Weighted clusters for a compass-type model on the line graph of the NbO net, K = (−1, −1, −1)

Spins 1/2 with Pauli matrices σ = (X, Y, Z) sit on the infinite line graph of the NbO net (a site on each of its bonds, with two sites joined if those bonds meet). Its 3D cell has six sites (A1 to A6), and A5(−1,0,−1) is A5 shifted by (−1,0,−1) cells. Each cell's 18 bonds form three symmetry classes:
class 1, K₁ = −1: x-bonds A1–A5(−1,0,−1), A1–A6(−1,−1,−1), A2–A3, A2–A4, A3–A4(0,1,0), A5–A6 (making chains)
class 2, K₂ = −1: y-bonds A1–A2, A1–A4(−1,0,0), A2–A6, A3–A5(−1,0,−1), A3–A6(0,0,−1), A4–A5 (making hexagons)
class 3, K₃ = −1: z-bonds A1–A3, A1–A3(−1,−1,0), A2–A5, A2–A5(−1,0,−1), A4–A6, A4–A6(0,−1,−1) (making chains)
H = Σ K σᵞᵢσᵞⱼ counts each bond once. Here γ is the bond's own axis. Bound the ground-state energy per site, e.

Bounds are rounded outwards (lower ones down, upper ones up). Gaps and percentages come from the printed numbers.

Let k₁, k₂, k₃ be the means of ⟨σᵞσᵞ⟩ over each class. Then e = −k₁ − k₂ − k₃. A site's half of its bonds splits by axis into anticommuting sums, with norms (1, 1, 1) at A1. Their squares add, so e ≥ −√(1² + 1² + 1²) ≥ −1.7321.

Any state bounds e from above. These repeat a unit along the given cell vectors, perhaps with commuting or disjoint gates on top, so that interval arithmetic can evaluate them on the infinite lattice.
optimized unit | repeated by | e ≤
six unentangled spins | (1,0,0) (0,1,0) (0,0,1) | −1 + 10⁻⁶
six spins with 18 commuting gates exp(−iθSᶻSᶻ), one a bond, in local axes | (1,0,0) (0,1,0) (0,0,1) | −1.2311
one 14-site and one 10-site cluster | (2,1,1) (1,1,−1) (0,1,1) | −1.1598
one 14-site and one 10-site cluster joined by five 4-site gates | (2,1,1) (1,1,−1) (0,1,1) | −1.2492

For Anderson's cluster bound, spread one cell's total couplings, −6 for k₁, −6 for k₂ and −6 for k₃, over the matching terms in a cluster, to make an operator W. Averaged over its symmetry copies, ⟨W⟩ = 6e in the ground state, so e ≥ λ/6 for its lowest eigenvalue λ. The weights can be tuned, and other terms added with weights that cancel over equivalent places, since neither changes that average. These are six of 49 clusters tried with tuned weights, each the best trade-off of bound and simplicity in its size range, except IV, picked as a weaker contrast:
I, a triangle with two of its ten neighbours: A1, A2, A3, A5(−1,0,−1), A4
II, A1 with its six neighbours: A1, A2, A4(−1,0,0), A5(−1,0,−1), A6(−1,−1,−1), A3, A3(−1,−1,0)
III, a tetrahedron with five of its twelve neighbours: A1, A2, A3, A5(−1,0,−1), A4(−1,0,−1), A6(−1,0,−1), A2(−1,0,−1), A4(−1,0,0), A6(−1,−1,−1)
IV, a hexagon with four of its twelve neighbours: A1, A2, A4, A3(0,−1,0), A5(−1,−1,−1), A6(−1,−1,−1), A3, A1(0,−1,0), A2(0,−1,0), A5(−1,0,−1)
V, a triangle with eight of its ten neighbours: A1, A2, A3, A5(−1,0,−1), A4, A6, A5, A4(−1,0,0), A6(−1,−1,−1), A3(−1,−1,0), A1(1,1,0)
VI, a class-2 bond with its eight neighbours and two further sites: A1, A2, A4, A6(−1,−1,−1), A6, A4(−1,0,0), A5, A3(−1,−1,0), A3, A5(−1,0,−1), A1(1,1,0), A2(−1,0,−1)

The table has certified lower bounds on e, with the number of free weights in brackets. The gap is from a row's best bound to the best trial state's energy, relative to that energy's magnitude, 1.2492.
cluster | sites | bonds by class | equal weights | tuned weights | added pair terms | added four-site terms | gap | seconds
I | 5 | 3+2+2 | −1.6575 | −1.6443 (4) | −1.6443 (12) | −1.6443 (21) | 32% | 0.1
II | 7 | 4+4+4 | −1.5054 | −1.4790 (3) | −1.4790 (9) | −1.4790 (18) | 18% | 0.2
III | 9 | 5+5+5 | −1.5079 | −1.4591 (12) | −1.4483 (66) | not run | 16% | 3
IV | 10 | 8+4+4 | −1.6666 | −1.6443 (2) | −1.6067 (9) | not run | 29% | 0.8
V | 11 | 6+6+7 | −1.5096 | −1.4304 (16) | −1.4258 (102) | not run | 14% | 13
VI | 12 | 6+6+8 | −1.5398 | −1.4298 (8) | −1.4252 (45) | not run | 14% | 5
On VI, tuned weights close 38% of the gap from −1.5398 and added pair terms 1.6%. The 9 sites of III beat the 10 of IV by 0.1584.

Number the sites of VI from 1 to 12. Each row's terms share its weight evenly.
for | terms | equal weight | mean in a ground state of that W | tuned weight
k₁ | 1–4, 2–3 | −2 | 0.536 | −2.2
k₁ | 1–10, 2–9 | −2 | 0.385 | −3.1
k₁ | 5–7, 6–8 | −2 | 0.605 | −0.7
k₂ | 1–2 | −1 | 0.380 | −2.2
k₂ | 1–6, 2–5 | −2 | 0.538 | −2.1
k₂ | 3–7, 4–8 | −2 | 0.607 | −0.7
k₂ | 9–10 | −1 | 0.392 | −1
k₃ | 1–8, 2–7 | −1.5 | 0.423 | −2.2
k₃ | 1–9, 2–10 | −1.5 | 0.379 | −3
k₃ | 3–5, 4–6 | −1.5 | 0.472 | −0.6
k₃ | 9–11, 10–12 | −1.5 | 0.809 | −0.2
Equal weights let k₃ be 0.379 on 1–9 but 0.809 on the equivalent 9–11. Tuning gives these two terms the weights −1.5 and −0.10, and both means become 0.479 in a mixture of the tuned W's lowest states. With these rounded weights, interval Cholesky factorization proves W ≥ −8.5806, so e ≥ −1.4301. The table's −1.4298 comes from a separate certificate, with the weights tuned to seven decimals.

The best lower bound is the table's entry for VI with added pair terms, whose certificate isn't printed. So −1.4252 ≤ e ≤ −1.2492, which is 0.2492 to 0.4252 below the unentangled state's −1.
uncertified mean | optimum of cluster VI | best trial state | difference × coefficient in e
k₁ | 0.4947 | 0.2491 | 0.2456
k₂ | 0.4650 | 0.2430 | 0.2220
k₃ | 0.4654 | 0.7572 | −0.2918
The last column adds up to 0.1758, which differs from cluster VI's gap of 0.1760 owing to rounding.

Retuning cluster V, without added terms, at other values of K₃ gives these bounds, beside its uncertified means:
K₃ | e ≥ | k₁ | k₂ | k₃
−1.75 | −1.9600 | 0.23 | 0.23 | 0.85
−1.5 | −1.7546 | 0.29 | 0.29 | 0.78
−1.25 | −1.5731 | 0.38 | 0.37 | 0.66
−0.75 | −1.3339 | 0.56 | 0.55 | 0.30
−0.5 | −1.2746 | 0.60 | 0.59 | 0.18
0 | −1.2311 | 0.62 | 0.61 | 0.0001
Used as a trial state at another K₃, the original ground state has energy e + (k₃)(K₃ + 1), which can't be below that row's bound. Since e ≤ −1.2492, K₃ = 0 gives k₃ ≥ (−1.2311 + 1.2492)/1 ≥ 0.018 and K₃ = −1.75 gives k₃ ≤ (−1.9600 + 1.2492)/(−0.75) ≤ 0.948.